The order of the levels of an attractive power law

In the continuum in three dimensions, H = −∇² + V(r) (ħ = 1, mass ½), with V(r) = −1/r^(1/4). A level's label starts with its number of radial nodes plus one. In what order do the lowest levels come, and how short a proof does each step have?

Bounds are rounded outwards (lower ones down, upper ones up), and each staircase's heights away from the curve that it bounds, sometimes with an extra margin. Gaps between levels come from the printed numbers.

At a fixed energy ε, w = √r times the radial function obeys w″ = Qw in the variable ln r, with Q = (ℓ + ½)² + r²(V − ε). By Sturm's theorem its zeros count the sector's levels below ε, and raising Q can only remove zeros. So a staircase above Q can prove that one level is below ε, and a staircase below Q that the next is above. The table lists consecutive levels from a validated integration, with the running number of states, not counting spin. It then gives the gap to the next level, between the middles of their intervals and relative to the lower one's binding energy, a separating ε, and the fewest steps found for the two staircases, with at most 60 each and round radii.

level | E between | states | gap | ε | steps
1s | −0.6214 and −0.6213 | 1 | 16% | −0.55 | 5 + 3
1p | −0.5213 and −0.5212 | 4 | 4.8% | −0.509 | 12 + 16
2s | −0.4964 and −0.4963 | 5 | 5.8% | −0.476 | 12 + 6
1d | −0.4678 and −0.4677 | 10 | 3.1% | −0.46 | 11 + 18
2p | −0.4531 and −0.4530 | 13 | 3.3% | −0.446 | 22 + 28
3s | −0.43804 and −0.43803 | 14 | 1.3% | – | none found
1f | −0.43250 and −0.43249 | 21 | 2.3% | −0.429 | 17 + 14
2d | −0.4224 and −0.4223 | 26 | 2.4% | −0.417 | 21 + 30
3p | −0.4121 and −0.4120 | 29 | – | – | –

Two of these pairs of staircases are written out below. On a step of height ±k², let a be k times its length in ln r. Then y = w′/w becomes k(y + k tanh a)/(k + y tanh a) for +k², and k(y − k tan a)/(k + y tan a) for −k². A finite first step starts w at y = k, and the last step adds a zero if it's entered with y < −k. A wall is an infinitely high step, which starts w at zero or ends the count. Each row gives the radius where a step ends, its height (proved in interval arithmetic), a, the new y and the zeros so far. The proof itself uses unrounded a and y.

For 1p < −0.509, Q = 2.25 − r^(7/4) + 0.509r², and a staircase above Q must give at least one zero:
r | height | a | y | zeros
2.05 | 2.26 | – | 1.503 | 0
3.1 | 0.88 | 0.3880 | 1.162 | 0
4 | −0.1 | 0.08060 | 0.8763 | 0
4.9 | −0.91 | 0.1936 | 0.5841 | 0
5.8 | −1.66 | 0.2173 | 0.2724 | 0
6.8 | −2.3 | 0.2412 | −0.09645 | 0
10.5 | −2.84 | 0.7322 | −1.699 | 0
12 | −1.82 | 0.1801 | −2.523 | 0
14 | 0.69 | 0.1280 | −3.941 | 0
17 | 7.03 | 0.5148 | −9.073 | 0
24.5 | 37.98 | 2.252 | 6.920 | 1
∞ | wall | – | – | 1

For 2s > −0.509, Q = 0.25 − r^(7/4) + 0.509r², and a staircase below Q must give at most one zero:
r | height | a | y | zeros
0.33 | 0.16 | – | 0.4000 | 0
0.62 | 0.01 | 0.06306 | 0.3245 | 0
0.9 | −0.17 | 0.1537 | 0.2324 | 0
1.2 | −0.4 | 0.1819 | 0.1087 | 0
1.5 | −0.64 | 0.1785 | −0.03484 | 0
1.8 | −0.9 | 0.1730 | −0.2019 | 0
2.15 | −1.22 | 0.1963 | −0.4374 | 0
2.65 | −1.68 | 0.2710 | −0.8800 | 0
3.3 | −2.29 | 0.3320 | −1.753 | 0
4.2 | −3.1 | 0.4246 | −4.636 | 0
11.5 | −5.3 | 2.319 | −0.6800 | 1
13 | −4.26 | 0.2530 | −1.327 | 1
15 | −2.74 | 0.2369 | −2.140 | 1
17 | 0.44 | 0.08302 | −2.846 | 1
20.5 | 5.02 | 0.4195 | −3.945 | 1
∞ | 16.65 | – | k ≈ 4.080 | 1

For 1d < −0.46, Q = 6.25 − r^(7/4) + 0.46r², and a staircase above Q must give at least one zero:
r | height | a | y | zeros
4.3 | 6.26 | – | 2.502 | 0
6.1 | 1.92 | 0.4845 | 1.725 | 0
7.5 | −0.31 | 0.1150 | 1.223 | 0
9 | −1.86 | 0.2487 | 0.7139 | 0
10.5 | −3.25 | 0.2779 | 0.1793 | 0
15.5 | −4.28 | 0.8057 | −1.812 | 0
17.5 | −2.6 | 0.1957 | −2.742 | 0
20 | 1.11 | 0.1407 | −4.079 | 0
23.5 | 9.47 | 0.4963 | −6.812 | 0
30 | 35.7 | 1.459 | 62.63 | 1
∞ | wall | – | – | 1

For 2p > −0.46, Q = 2.25 − r^(7/4) + 0.46r², and a staircase below Q must give at most one zero:
r | height | a | y | zeros
1.55 | 1.2 | – | 1.095 | 0
2.2 | 0.5 | 0.2476 | 0.9208 | 0
2.7 | −0.09 | 0.06144 | 0.7591 | 0
3.2 | −0.7 | 0.1421 | 0.5659 | 0
3.7 | −1.33 | 0.1674 | 0.3425 | 0
4.2 | −1.96 | 0.1775 | 0.08761 | 0
4.8 | −2.72 | 0.2202 | −0.2783 | 0
5.4 | −3.47 | 0.2194 | −0.7176 | 0
6.1 | −4.32 | 0.2533 | −1.379 | 0
6.9 | −5.23 | 0.2818 | −2.473 | 0
8.1 | −6.47 | 0.4079 | −6.159 | 0
16.5 | −9.02 | 2.137 | −0.3388 | 1
18.5 | −7.6 | 0.3154 | −1.290 | 1
20.5 | −5.35 | 0.2374 | −2.139 | 1
22.5 | −1.94 | 0.1297 | −2.901 | 1
25 | 2.68 | 0.1725 | −3.759 | 1
28.5 | 10.24 | 0.4193 | −4.660 | 1
∞ | 24.34 | – | k ≈ 4.934 | 1